A moment bootstrap for the Hubbard model with exchange on the rectangular lattice at n = 1

Spin-½ electrons move on an infinite two-dimensional lattice. The bond vectors, in the lattice basis, are of two types:
  α (chains): (1,0), with t = 1, J = 2
  β (between chains): (0,1), with t = 0.7, J = 0.98
Each site has four bonds.

  H = Σ_bonds [−t T_ij + J S_i·S_j] + Σ_sites (U/2) q_i²,

with T_ij = Σ_σ (c†_iσ c_jσ + h.c.), q_i = n_i − 1 and S_i the spin at i. Here U = 4. There is n = 1 electron per site, and e is the ground-state energy per site. Which families of operators raise the lower bound on e most?

Bounds on e are rounded outwards (lower ones down, upper ones up). Gaps and percentages come from the rounded bounds.

For any operators O_a, the matrix ⟨O_a† O_b⟩ is positive semidefinite. The expectation values (moments) of a ground state averaged over the symmetries of H, particle–hole included, obey this. So the least energy of all symmetric moments that do, and that have the given density, is a lower bound, which a sum of squares certifies. Sites are named by position, so 10 is the site at (1,0). The equation of motion
  [c↑(11), H] = −[c↑(01) + c↑(21)] − 0.7 [c↑(10) + c↑(12)] + 4(n↓(11) − ½) c↑(11) + ([S(01) + S(21)]·σ c(11))↑ + 0.49([S(10) + S(12)]·σ c(11))↑
suggests which O to try, with σ the Pauli matrices.

Positive density matrices on single bonds, kept throughout, give e ≥ −4.1230. At that optimum the amplitudes g = ⟨c†_i↑ c_j↑⟩ around a site have Σg² = 4 × 0.42443² ≈ 0.721, above Pauli's limit ⟨n↑⟩(1 − ⟨n↑⟩) = 0.500 × 0.500 ≈ 0.250. Operators are taken from windows: those of radius 0 to 2, counted in bonds, around the sites 00 10 20 hold 3, 11 and 23 sites. Taking as O every c_i and c†_i in the largest window gives −3.4841. That optimum has Σg² = 4 × 0.2135² ≈ 0.182. The site is empty, spin up, spin down or doubly occupied with probabilities 0.024, 0.476, 0.476 and 0.024, for which Cauchy–Schwarz allows 0.476(√0.024 + √0.024)² ≈ 0.046, so no state has these moments. Adding b_iσ = (2n_i,−σ − 1)c_iσ gives −2.7950. With windows of radius 0, 1 and 2 this bound is −3.6394, −2.8147 and −2.7950.

Upper bounds come from trial states. Uncorrelated sites, filled at random so as to minimize just the on-site terms, have energy 0. A Hartree–Fock state in a doubled cell (local spins up to 0.43, hardly any net spin) gives e ≤ −1.2156. Separate strips holding 7/8 of the bonds, in matrix-product states of bond dimension 120, give e ≤ −1.3995. A gap is the distance from a lower bound to −1.3995, relative to the energy 1.3995 gained over the uncorrelated sites.

Each round now tries every remaining family and keeps the best. One-site operators fill the window of radius 2, and the others that of radius 1, which has 14 bonds. Here a pair i, j is a bond; a triple i, j, k is any three connected sites; l is two bonds from i. Adjoints and all spin components are included. The 4-site ρ is the density matrix of the sites 00 01 10 11. Trials above a size limit were skipped. Each entry is the rise of the rounded lower bound, in percent of the distance 1.3955 from −2.7950 to the upper bound, and 0 stands for anything under 0.05.
family | new moments at first | round 1 | round 2 | round 3
{n_i, n_i², S_i, c†_i c_j} | 157 | 30.9 | 0 | 0
{c_i c_i, c_i c_j} | 58 | 0 | 0 | 0
q_i c_j | 76 | 2.9 | 0.1 | 0.1
S_i c_j | 98 | 76.6 | kept | kept
c†_i c_j c_j | 75 | 0.4 | 0.1 | 0
{c†_i b_j, b†_i b_j} | 258 | 0 | 0 | 0
S_i b_j | 98 | 69.9 | 1.6 | 0.7
q_i b_j | 76 | 2.9 | 0 | 0
c†_i c_j c_k | 1096 | 34.8 | 2.9 | not tried
c_i c_l | 80 | 0 | 0 | 0
S_i c_l | 178 | 2.3 | 7.1 | kept
4-site ρ | 160 | 41.8 | 2.4 | 0
Once S_i c_j is in, the gain from S_i c_l grows from 2.3% to 7.1%. Most of what S_i b_j offered in round 1 is also supplied by S_i c_j. Most of what 4-site ρ offered in round 1 is also supplied by S_i c_j.

In the ladder each row adds to those above it. The last columns are some uncertified means at one optimum. Sums and limits use their unrounded values.
added | moments | largest matrix | seconds for this solve alone | lower bound | gap | q_i² | T_ij on α | S_i·S_j on α | T_ij on β | S_i·S_j on β | Σg² | its Cauchy–Schwarz limit
bonds only | 13 | 4 | <0.1 | −4.1230 | 195% | 0.236 | 1.698 | −0.573 | 1.698 | −0.573 | 0.721 | 0.180
c_i | 22 | 23 | <0.1 | −3.4841 | 149% | 0.048 | 0.854 | −0.714 | 0.854 | −0.714 | 0.182 | 0.046
b_i | 44 | 46 | <0.1 | −2.7950 | 99.7% | 0.090 | 0.652 | −0.682 | 0.415 | −0.682 | 0.075 | 0.082
S_i c_j | 142 | 74 | <0.1 | −1.7262 | 23% | 0.106 | 0.651 | −0.401 | 0.338 | −0.254 | 0.067 | 0.095
S_i c_l | 394 | 114 | 0.6 | −1.6268 | 16% | 0.110 | 0.661 | −0.375 | 0.335 | −0.206 | 0.069 | 0.098
S_i b_j | 659 | 142 | 1 | −1.6175 | 16% | 0.112 | 0.658 | −0.374 | 0.330 | −0.209 | 0.068 | 0.099
A spin with four neighbours has Σ_j S_i·S_j ≥ −1.5. In the row 'b_i', a site holds a spin with probability 0.910, which allows −1.365, yet the sum is −2.729. The later rows respect this to 0.01.

From the bound −1.6175 after round 3, leaving out c_i costs 0.3853; b_i costs 0.1194; S_i c_l costs 0.0862; S_i c_j costs 0.0378; S_i b_j costs 0.0093.

The gap 0.2180 of the best bound splits among the terms of H by the difference of their uncertified means:
term | coefficient per site | mean in the bound | in the best trial state | part of the gap
q_i² | 2 | 0.1120 | 0.0896 | −0.045
T_ij on α bonds | −1 | 0.6581 | 0.5680 | 0.090
S_i·S_j on α bonds | 2 | −0.3736 | −0.3475 | 0.052
T_ij on β bonds | −0.7 | 0.3302 | 0.2264 | 0.073
S_i·S_j on β bonds | 0.98 | −0.2091 | −0.1605 | 0.048

Result: −1.6175 ≤ e ≤ −1.3995, a gap of 16%. The best mean-field energy found, −1.2156, is too high by 0.1839 to 0.4019.